A sum of squares for two coupled anharmonic coordinates

(a) A particle in two dimensions has H = −∇² + V with V = x²y²/2 + y⁴/4 + 2x² − xy/4 + y² (ħ²/2m = 1). E₀ is its lowest energy. Enclose E₀ between a sum of squares and a Gaussian.
(b) As in (a), with V = x²y²/2 + y⁴/4 + 2x² − xy + y².
(c) As in (a), with V = x²y²/2 + y⁴/4 + 2x² − 2xy + y².

Bounds are rounded outwards (lower ones down, upper ones up). Gaps and percentages come from the rounded numbers as printed.

(a) For any real vector field W, H = ΣAᵢ†Aᵢ + U with Aᵢ = ∂ᵢ + Wᵢ and U = V + div W − |W|². So E₀ ≥ min U.

W = (5x/4, 5y/4) has div W = 5/2 and |W|² = 25x²/16 + 25y²/16, so
  U = x²y²/2 + y⁴/4 + 7x²/16 − xy/4 − 9y²/16 + 5/2
    = (1/4)(y² − 9/8)² + (1/2)(xy − 1/4)² + 7x²/16 + 551/256
and E₀ ≥ 551/256 > 2.152.

W = (7x/5, 11y/10) has div W = 5/2 and |W|² = 49x²/25 + 121y²/100, so
  U = x²y²/2 + y⁴/4 + x²/25 − xy/4 − 21y²/100 + 5/2
    = (1/4)(y² − 21/50)² + (1/2)(xy − 1/4)² + x²/25 + 48493/20000
and E₀ ≥ 48493/20000 > 2.424.

W = (7x/5 − y/20, 11y/10 − x/20) has div W = 5/2 and |W|² = 157x²/80 − xy/4 + 97y²/80, so
  U = x²y²/2 + y⁴/4 + 3x²/80 − 17y²/80 + 5/2
    = (1/4)(y² − 17/40)² + x²y²/2 + 3x²/80 + 15711/6400
and E₀ ≥ 15711/6400 > 2.454.

Upper bound. Let ψ² be Gaussian with covariance C = [[α, κ], [κ, β]] and mean 0, so that its kinetic energy is tr C⁻¹/4. Here ⟨V⟩ = αβ/2 + κ² + 3β²/4 + 2α − κ/4 + β. With α = 1/3, β = 1/3 and κ = 0, E₀ ≤ (3/4 + 3/4) + (1/18 + 1/12 + 2/3 + 1/3) = 95/36 < 2.639.

So 2.454 ≤ E₀ ≤ 2.639, a gap of 7.1% of the zero-point energy. Numerically (uncertified) E₀ ≈ 2.6210. On the same scale the lower bounds 2.152, 2.424 and 2.454 miss it by 18%, 7.5% and 6.4%, and the upper by 0.69%.

(b) W = (6x/5, 6y/5) has div W = 12/5 and |W|² = 36x²/25 + 36y²/25, so
  U = x²y²/2 + y⁴/4 + 14x²/25 − xy − 11y²/25 + 12/5
    = (1/4)(y² − 27/25)² + (1/2)(xy − 3/5)² + (14/25)(x − 5y/14)² + y²/35 + 4821/2500
and E₀ ≥ 4821/2500 > 1.928.

W = (4x/3, y) has div W = 7/3 and |W|² = 16x²/9 + y², so
  U = x²y²/2 + y⁴/4 + 2x²/9 − xy + 7/3
    = (1/4)(y² − 2/5)² + (1/2)(xy − 3/5)² + (2/9)(x − 9y/10)² + y²/50 + 317/150
and E₀ ≥ 317/150 > 2.113.

W = (7x/5 − y/5, 11y/10 − x/5) has div W = 5/2 and |W|² = 2x² − xy + 5y²/4, so
  U = x²y²/2 + y⁴/4 − y²/4 + 5/2
    = (1/4)(y² − 1/2)² + x²y²/2 + 39/16
and E₀ ≥ 39/16 > 2.437.

Upper bound. Here ⟨V⟩ = αβ/2 + κ² + 3β²/4 + 2α − κ + β. With α = 1/3, β = 1/3 and κ = 1/30, E₀ ≤ (25/33 + 25/33) + (17/300 + 1/12 + 2/3 − 1/30 + 1/3) = 721/275 < 2.622.

So 2.437 ≤ E₀ ≤ 2.622, a gap of 7.1% of the zero-point energy. Numerically (uncertified) E₀ ≈ 2.6004. On the same scale the lower bounds 1.928, 2.113 and 2.437 miss it by 26%, 19% and 6.3%, and the upper by 0.83%.

(c) W = (x, y) has div W = 2 and |W|² = x² + y², so
  U = x²y²/2 + y⁴/4 + x² − 2xy + 2
    = (1/4)(y² − 4/5)² + (1/2)(xy − 4/5)² + (x − 3y/5)² + y²/25 + 38/25
and E₀ ≥ 38/25 = 1.52.

W = (27x/20 − 2y/5, 21y/20 − 2x/5) has div W = 12/5 and |W|² = 793x²/400 − 48xy/25 + 101y²/80, so
  U = x²y²/2 + y⁴/4 + 7x²/400 − 2xy/25 − 21y²/80 + 12/5
    = (1/4)(y² − 23/40)² + (1/2)(xy − 3/40)² + (7/400)(x − y/7)² + 69y²/2800 + 14813/6400
and E₀ ≥ 14813/6400 > 2.314.

Upper bound. Here ⟨V⟩ = αβ/2 + κ² + 3β²/4 + 2α − 2κ + β. With α = 2/5, β = 2/5 and κ = 1/10, E₀ ≤ (2/3 + 2/3) + (9/100 + 3/25 + 4/5 − 1/5 + 2/5) = 763/300 < 2.544.

So 2.314 ≤ E₀ ≤ 2.544, a gap of 9.1% of the zero-point energy. Numerically (uncertified) E₀ ≈ 2.5307. On the same scale the lower bounds 1.520 and 2.314 miss it by 40% and 8.6%, and the upper by 0.53%.